Magnetization curves of an Ising model on the triangular bilayer, with J₁, J₁′, J₂, J₃ and J₄

The infinite triangular bilayer consists of the integer points (x, y, z) with z = 0 or 1, with metric R² = x² + xy + y² + z². Each site has a spin σ = ±1, and H = Σ J σᵢσⱼ, counting each pair once, with couplings labelled by symmetry class.

class | R² | example | pairs per site
1 | 1 | (0,0,0) to (1,0,0), Δz = 0 | 3
1′ | 1 | (0,0,0) to (0,0,1), Δz = ±1 | 1/2
2 | 2 | (0,0,0) to (1,0,1) | 3
3 | 3 | (0,0,0) to (1,1,0) | 3
4 | 4 | (0,0,0) to (2,0,0), Δz = 0 | 3

Bound the least energy per site E₀ at each magnetization M from 0 to 1, for (J₁, J₁′, J₂, J₃, J₄) = (20, −5, 3, 5, 6), (12, 13, 1, 2, 4), (20, 19, 7, 4, 9), (10, 5, 4, 2, −7) and (8, 8, 4, 2, −1).

With spatial averages M = ⟨σ⟩ and C = ⟨σᵢσⱼ⟩, the energy per site is E = 3J₁C₁ + (1/2)J₁′C₁′ + 3J₂C₂ + 3J₃C₃ + 3J₄C₄. An inequality that holds in every state of a small cluster can be averaged over all the cluster's symmetry images. That makes it a linear constraint on these moments in any configuration, periodic or not. Below, a, b, c, … are the values on a cluster's sites, in order, and brackets give the classes of their pairs. Coexisting domains of two structures attain the chord between their points (M, E). Kanamori's method proves a chord to be E₀ by writing E minus the chord as a sum of nonnegative terms.

For (20, −5, 3, 5, 6), E = 60C₁ − (5/2)C₁′ + 9C₂ + 15C₃ + 18C₄. A search of periodic cells suggests these structures, with moments (M, C₁, C₁′, C₂, C₃, C₄):
I: σ = −1 only where x − y ≡ 0, 1 mod 4 (8-site cell); (0, −1/3, 1, −1/3, 1/3, −1/3); E = −53/2
II: σ = −1 only where x − y ≡ 0 mod 3 (6-site cell); (1/3, −1/3, 1, −1/3, 1, −1/3); E = −33/2
III: σ = −1 only where x − y ≡ 0 mod 5 (10-site cell); (3/5, 1/5, 1, 1/5, 7/15, 1/5); E = 219/10
IV: σ = −1 only where 2x − y ≡ 0 mod 7 (14-site cell); (5/7, 3/7, 1, 3/7, 3/7, 3/7); E = 577/14
V: σ = +1 everywhere; (1, 1, 1, 1, 1, 1); E = 199/2

On the equilateral triangle a (0,0,0), b (2,0,0), c (0,2,0) [all pairs in class 4], ⟨(a+b+c)²⟩ = 3 + 6C₄ ≥ 1, as the sum is odd, so L₁ = 1 + 3C₄ ≥ 0.
On the triangle a (0,0,0), b (0,1,0), c (1,0,1) [ab in class 1; ac, bc in 2], (a+b+c)² ≥ 1 gives L₂ = 1 + C₁ + 2C₂ ≥ 0.
On (0,0,0), (1,0,0), (0,1,0) [all pairs in class 1], (a+b+c)² ≥ 1 gives L₃ = 1 + 3C₁ ≥ 0.
On a (0,0,0), b (1,0,0), c (2,0,0), d (0,1,0), e (1,1,0), f (0,2,0) [ab, ad, bc, bd, be, ce, de, df, ef in 1; ae, bf, cd in 3; ac, af, cf in 4], ⟨(a+b+c+d+e+f−1)²⟩ = 7 − 12M + 18C₁ + 6C₃ + 6C₄ ≥ 1, so L₄ = 1 − 2M + 3C₁ + C₃ + C₄ ≥ 0.
Chord I–II is exact, as E − (30M − 53/2) = L₁ + (9/2)L₂ + (7/2)L₃ + 15L₄ + (5/2)(1 − C₁′) ≥ 0.
On (0,0,0), (2,0,0) [in class 4], L₅ = ⟨(1−a)(1−b)⟩ = 1 − 2M + C₄ ≥ 0.
On (0,0,0), (1,0,1) [in class 2], L₆ = ⟨(1−a)(1−b)⟩ = 1 − 2M + C₂ ≥ 0.
On (0,0,0), (1,0,0) [in class 1], L₇ = ⟨(1−a)(1−b)⟩ = 1 − 2M + C₁ ≥ 0.
On the sites of L₄, ⟨(a+b+c+d+e+f−3)²⟩ = 15 − 36M + 18C₁ + 6C₃ + 6C₄ ≥ 1, so L₈ = 7 − 18M + 9C₁ + 3C₃ + 3C₄ ≥ 0.
Chord II–III is exact, as E − (144M − 129/2) = 3L₅ + 9L₆ + 15L₇ + 5L₈ + (5/2)(1 − C₁′) ≥ 0.
On the centred hexagon a (1,0,0), b (2,0,0), c (0,1,0), d (1,1,0), e (2,1,0), f (0,2,0), g (1,2,0) [ab, ac, ad, bd, be, cd, cf, de, df, dg, eg, fg in 1; ae, af, bc, bg, cg, ef in 3; ag, bf, ce in 4], ⟨(a+b+c+d+e+f+g−4)²⟩ = 23 − 56M + 24C₁ + 12C₃ + 6C₄ ≥ 1, so L₉ = 11 − 28M + 12C₁ + 6C₃ + 3C₄ ≥ 0.
Chord III–IV is exact, as E − (169M − 159/2) = (21/2)L₅ + 9L₆ + 30L₇ + (5/2)L₉ + (5/2)(1 − C₁′) ≥ 0.
On (0,0,0), (1,1,0) [in class 3], L₁₀ = ⟨(1−a)(1−b)⟩ = 1 − 2M + C₃ ≥ 0.
Chord IV–V is exact, as E − (204M − 209/2) = 18L₅ + 9L₆ + 60L₇ + 15L₁₀ + (5/2)(1 − C₁′) ≥ 0.

So in a field, with energy E − hM, M = 0 for 0 < h < 30, M = 1/3 for 30 < h < 144, M = 3/5 for 144 < h < 169, M = 5/7 for 169 < h < 204 and M = 1 for h > 204. A linear program at fixed M also bounds E₀, starting from the range that the one-site moment leaves each term alone (Fréchet's inequalities). The table gives its bound at the M of I, II, III and IV as larger clusters are admitted, and the worst gap there, relative to the 248/9 by which II beats a random arrangement with the same M, which has E = 199/18.

M | 0 | 1/3 | 3/5 | 5/7 | gap
each term alone (Fréchet) | −209/2 | −73/2 | 179/10 | 577/14 | 283%
plus L on ≤ 3 sites | −93/2 | −73/2 | 179/10 | 577/14 | 73%
plus L on ≤ 6 sites | −53/2 | −33/2 | 219/10 | 577/14 | 0
plus L on ≤ 7 sites | −53/2 | −33/2 | 219/10 | 577/14 | 0

For (12, 13, 1, 2, 4), E = 36C₁ + (13/2)C₁′ + 3C₂ + 6C₃ + 12C₄. The candidates are:
VI: σ = −1 only where x − y + 2z ≡ 0, 1 mod 4 (8-site cell); (0, −1/3, −1, 1/3, 1/3, −1/3); E = −39/2
VII: σ = −1 only where x − y + z ≡ 0 mod 3 (6-site cell); (1/3, −1/3, −1/3, 1/3, 1, −1/3); E = −67/6
VIII: σ = −1 only where x − y − 2z ≡ 0 mod 5 (10-site cell); (3/5, 1/5, 1/5, 1/3, 7/15, 1/5); E = 147/10
IX: σ = −1 only where 3x + 2y + z ≡ 0 mod 7 (14-site cell); (5/7, 3/7, 3/7, 11/21, 3/7, 3/7); E = 55/2
X: σ = −1 only where 2x − y + 4z ≡ 0 mod 8 (16-site cell); (3/4, 1/2, 1/2, 1/2, 1/2, 1/2); E = 127/4
V: M = 1, E = 127/2

On (0,0,0), (0,0,1) [in class 1′], L₁₁ = ⟨(1−a)(1−b)⟩ = 1 − 2M + C₁′ ≥ 0.
On the square a (0,0,0), b (1,0,0), c (0,0,1), d (1,0,1) [ab, cd in 1; ac, bd in 1′; ad, bc in 2], ⟨(a+b+c+d−1)²⟩ = 5 − 8M + 4C₁ + 4C₁′ + 4C₂ ≥ 1, so L₁₂ = 1 − 2M + C₁ + C₁′ + C₂ ≥ 0.
Chord VI–VII is exact, as E − (25M − 39/2) = 2L₁ + 5L₃ + 6L₄ + (7/2)L₁₁ + 3L₁₂ ≥ 0.
On a (0,0,0), b (1,0,0), c (0,1,0), d (0,0,1), e (1,0,1), f (0,1,1) [ab, ac, bc, de, df, ef in 1; ad, be, cf in 1′; ae, af, bd, bf, cd, ce in 2], ⟨(a+b+c+d+e+f−3)²⟩ = 15 − 36M + 12C₁ + 6C₁′ + 12C₂ ≥ 1, so L₁₃ = 7 − 18M + 6C₁ + 3C₁′ + 6C₂ ≥ 0.
Chord VII–VIII is exact, as E − (97M − 87/2) = 6L₅ + 15L₇ + 2L₈ + 5L₁₁ + (1/2)L₁₃ ≥ 0.
On a (0,−1,0), b (1,−1,0), c (−1,0,0), d (0,0,0), e (1,0,0), f (−1,1,0), g (0,1,0), k (0,0,1) [ab, ac, ad, bd, be, cd, cf, de, df, dg, eg, fg in 1; dk in 1′; ak, bk, ck, ek, fk, gk in 2; ae, af, bc, bg, cg, ef in 3; ag, bf, ce in 4], ⟨(a+b+c+d+e+f+g+k−5)²⟩ = 33 − 80M + 24C₁ + 2C₁′ + 12C₂ + 12C₃ + 6C₄ ≥ 1, so L₁₄ = 16 − 40M + 12C₁ + C₁′ + 6C₂ + 6C₃ + 3C₄ ≥ 0.
Chord VIII–IX is exact, as E − (112M − 105/2) = 9L₅ + 24L₇ + (1/2)L₉ + 6L₁₁ + (1/2)L₁₄ ≥ 0.
Chord IX–X is exact, as E − (119M − 115/2) = (21/2)L₅ + 30L₇ + 3L₁₀ + 6L₁₁ + (1/2)L₁₄ ≥ 0.
Chord X–V is exact, as E − (127M − 127/2) = 12L₅ + 3L₆ + 36L₇ + 6L₁₀ + (13/2)L₁₁ ≥ 0.
So M = 0 for 0 < h < 25, M = 1/3 for 25 < h < 97, M = 3/5 for 97 < h < 112, M = 5/7 for 112 < h < 119, M = 3/4 for 119 < h < 127 and M = 1 for h > 127. At M = 0 the linear program's bound, with Fréchet's inequalities always kept, drops from −39/2 to −47/2 without L₁, −137/6 without L₃, −55/2 without L₄ and −43/2 without L₁₂. No other single L matters there.

For (20, 19, 7, 4, 9), E = 60C₁ + (19/2)C₁′ + 21C₂ + 12C₃ + 27C₄. The candidates are:
VI: M = 0, E = −55/2
XI: σ = −1 only at (0,0,0), (1,1,0), (2,1,0), (2,2,0), (0,0,1), (1,0,1), (1,1,1), (2,2,1), with periods (3,0,0), (0,3,0) (18-site cell); (1/9, −1/3, 5/9, −1/3, 5/9, −1/3); E = −433/18
II: M = 1/3, E = −29/2
XII: σ = −1 only at (0,0,0), (1,1,0), (0,0,1), (2,2,1), with periods (3,0,0), (0,3,0) (18-site cell); (5/9, 1/9, 5/9, 1/9, 5/9, 1/9); E = 431/18
VIII: M = 3/5, E = 319/10
XIII: σ = −1 only where x − y + 3z ≡ 0 mod 6 (12-site cell); (2/3, 1/3, 1/3, 1/3, 5/9, 1/3); E = 275/6
X: M = 3/4, E = 259/4
V: M = 1, E = 259/2

On the sites of L₁₃, ⟨(a+b+c+d+e+f−1)²⟩ = 7 − 12M + 12C₁ + 6C₁′ + 12C₂ ≥ 1, so L₁₅ = 1 − 2M + 2C₁ + C₁′ + 2C₂ ≥ 0.
On the sites of L₁₄, ⟨(a+b+c+d+e+f+g+k−1)²⟩ = 9 − 16M + 24C₁ + 2C₁′ + 12C₂ + 12C₃ + 6C₄ ≥ 1, so L₁₆ = 4 − 8M + 12C₁ + C₁′ + 6C₂ + 6C₃ + 3C₄ ≥ 0.
On the sites of L₁₄, ⟨(a+b+c+2d+e+f+g+k)²⟩ = 11 + 36C₁ + 4C₁′ + 12C₂ + 12C₃ + 6C₄ ≥ 1, so L₁₇ = 5 + 18C₁ + 2C₁′ + 6C₂ + 6C₃ + 3C₄ ≥ 0.
Chord VI–XI is not proved: E − (31M − 723/26) = (76/13)L₁ + 3L₃ + (90/13)L₄ + (207/26)L₁₅ + (2/13)L₁₆ + (9/13)L₁₇ ≥ 0 falls 4/13 short, at moments (1/13, −1/3, 5/13, −11/39, 19/39, −1/3) for which no structure was found.
Chord XI–II is exact, as E − (43M − 173/6) = 5L₁ + L₂ + (4/3)L₃ + 12L₄ + (19/2)L₁₅ ≥ 0.
Chord II–XII is exact, as E − (173M − 433/6) = 15L₅ + 2L₆ + 5L₇ + 4L₈ + (19/6)L₁₃ ≥ 0.
Chord XII–VIII is exact, as E − (179M − 151/2) = (33/2)L₅ + 9L₇ + 3L₈ + 3L₁₃ + (1/2)L₁₄ ≥ 0.
Chord VIII–XIII is exact, as E − (209M − 187/2) = 21L₅ + 27L₇ + 3L₁₁ + (3/2)L₁₃ + 2L₁₄ ≥ 0.
Chord XIII–X is exact, as E − (227M − 211/2) = 21L₅ + 9L₆ + 36L₇ + (15/2)L₁₁ + 2L₁₄ ≥ 0.
Chord X–V is exact, as E − (259M − 259/2) = 27L₅ + 21L₆ + 60L₇ + 12L₁₀ + (19/2)L₁₁ ≥ 0.
So M = 1/3 for 43 < h < 173, M = 5/9 for 173 < h < 179, M = 3/5 for 179 < h < 209, M = 2/3 for 209 < h < 227, M = 3/4 for 227 < h < 259 and M = 1 for h > 259. This leaves out the structures next to an unproved chord.

For (10, 5, 4, 2, −7), E = 30C₁ + (5/2)C₁′ + 12C₂ + 6C₃ − 21C₄. The candidates are:
XIV: σ = −1 only where y ≡ 0 mod 2 (4-site cell); (0, −1/3, 1, −1/3, −1/3, 1); E = −69/2
XV: σ = −1 only at (0,0,0), (1,1,0), (0,0,1), with periods (2,0,0), (0,2,0) (8-site cell); (1/4, −1/6, 1/2, −1/6, −1/6, 1); E = −111/4
XVI: σ = −1 only at (0,0,0), (0,0,1), with periods (2,0,0), (0,2,0) (8-site cell); (1/2, 0, 1, 0, 0, 1); E = −37/2
XVII: σ = −1 only at (0,0,0), with periods (2,0,0), (0,2,0) (8-site cell); (3/4, 1/2, 1/2, 1/2, 1/2, 1); E = 17/4
V: M = 1, E = 59/2

On (0,0,0), (2,0,0), (0,1,0) [ac in 1; bc in 3; ab in 4], (a−b+c)² ≥ 1 gives L₁₈ = 1 + C₁ − C₃ − C₄ ≥ 0.
On the tetrahedron a (1,−1,0), b (−1,0,0), c (0,1,0), d (0,0,1) [ad, bd, cd in 2; ab, ac, bc in 3], ⟨(a+b+c+d−1)²⟩ = 5 − 8M + 6C₂ + 6C₃ ≥ 1, so L₁₉ = 2 − 4M + 3C₂ + 3C₃ ≥ 0.
On the centred triangle a (1,−1,0), b (−1,0,0), c (0,0,0), d (0,1,0) [ac, bc, cd in 1; ab, ad, bd in 3], ⟨(a+b+c+d−1)²⟩ = 5 − 8M + 6C₁ + 6C₃ ≥ 1, so L₂₀ = 2 − 4M + 3C₁ + 3C₃ ≥ 0.
On a (0,0,0), b (1,0,0), c (2,0,0), d (0,1,0), e (1,1,0), f (1,−1,1), g (0,0,1), k (1,0,1), l (0,1,1) [ab, ad, bc, bd, be, ce, de, fg, fk, gk, gl, kl in 1; ag, bk, dl in 1′; af, ak, al, bf, bg, bl, ck, dg, dk, ek, el in 2; ae, cd, fl in 3; ac in 4; cf, cl, df, eg in a further class 4′, with R² = 4; cg, ef in a further class 5, with R² = 5], ⟨(2a+b−c+d+e+f+g+k+l−1)²⟩ = 13 − 16M + 20C₁ + 8C₁′ + 24C₂ + 4C₃ − 4C₄ ≥ 1, so L₂₁ = 3 − 4M + 5C₁ + 2C₁′ + 6C₂ + C₃ − C₄ ≥ 0.
Chord XIV–XV is exact, as E − (27M − 69/2) = (47/4)L₁₈ + (3/2)L₁₉ + 4L₂₀ + (5/4)L₂₁ + 8(1 − C₄) ≥ 0.
On the sites of L₂₁, ⟨(2a+b−c+d+e+f+g+k+l−3)²⟩ = 21 − 48M + 20C₁ + 8C₁′ + 24C₂ + 4C₃ − 4C₄ ≥ 1, so L₂₂ = 5 − 12M + 5C₁ + 2C₁′ + 6C₂ + C₃ − C₄ ≥ 0.
Chord XV–XVI is exact, as E − (37M − 37) = (47/4)L₁₈ + (3/2)L₁₉ + 4L₂₀ + (5/4)L₂₂ + 8(1 − C₄) ≥ 0.
On the sites of L₂₁, ⟨(2a+b−c+d+e+f+g+k+l−5)²⟩ = 37 − 80M + 20C₁ + 8C₁′ + 24C₂ + 4C₃ − 4C₄ ≥ 1, so L₂₃ = 9 − 20M + 5C₁ + 2C₁′ + 6C₂ + C₃ − C₄ ≥ 0.
Chord XVI–XVII is exact, as E − (91M − 64) = (9/2)L₆ + (95/4)L₇ + (19/4)L₁₀ + (5/4)L₂₃ + (79/4)(1 − C₄) ≥ 0.
Chord XVII–V is exact, as E − (101M − 143/2) = 12L₆ + 30L₇ + 6L₁₀ + (5/2)L₁₁ + 21(1 − C₄) ≥ 0.
So M = 0 for 0 < h < 27, M = 1/4 for 27 < h < 37, M = 1/2 for 37 < h < 91, M = 3/4 for 91 < h < 101 and M = 1 for h > 101.

For (8, 8, 4, 2, −1), E = 24C₁ + 4C₁′ + 12C₂ + 6C₃ − 3C₄. The candidates are:
XVIII: σ = −1 only where y + z ≡ 0 mod 2 (4-site cell); (0, −1/3, −1, 1/3, −1/3, 1); E = −13
XIX: σ = −1 only at (0,0,0), (1,0,1), (0,1,1), with periods (2,0,0), (0,2,0) (8-site cell); (1/4, −1/6, −1/2, 1/6, −1/6, 1); E = −8
XX: σ = −1 only at (0,0,0), (0,1,1), with periods (2,0,0), (0,2,0) (8-site cell); (1/2, 0, 0, 1/3, 0, 1); E = 1
XVII: M = 3/4, E = 20
V: M = 1, E = 43

On the rhombus a (0,0,0), b (1,0,0), c (0,1,0), d (1,1,0) [ab, ac, bc, bd, cd in 1; ad in 3], ⟨(a+b+c+d−1)²⟩ = 5 − 8M + 10C₁ + 2C₃ ≥ 1, so L₂₄ = 2 − 4M + 5C₁ + C₃ ≥ 0.
Chord XVIII–XIX is exact, as E − (20M − 13) = L₁₈ + L₂₀ + 2L₂₁ + 2L₂₄ ≥ 0.
Chord XIX–XX is exact, as E − (36M − 17) = L₁₈ + L₂₀ + 2L₂₂ + 2L₂₄ ≥ 0.
Chord XX–XVII is exact, as E − (76M − 37) = 14L₇ + 4L₁₀ + 2L₂₃ + (1 − C₄) ≥ 0.
Chord XVII–V is exact, as E − (92M − 49) = 12L₆ + 24L₇ + 6L₁₀ + 4L₁₁ + 3(1 − C₄) ≥ 0.
So M = 0 for 0 < h < 20, M = 1/4 for 20 < h < 36, M = 1/2 for 36 < h < 76, M = 3/4 for 76 < h < 92 and M = 1 for h > 92. At M = 0 the linear program's bound drops from −13 to −271/19 without L₂₁. No other single L matters there.

The searches whose results were kept took 0.2 s, with candidate clusters and inequalities already listed.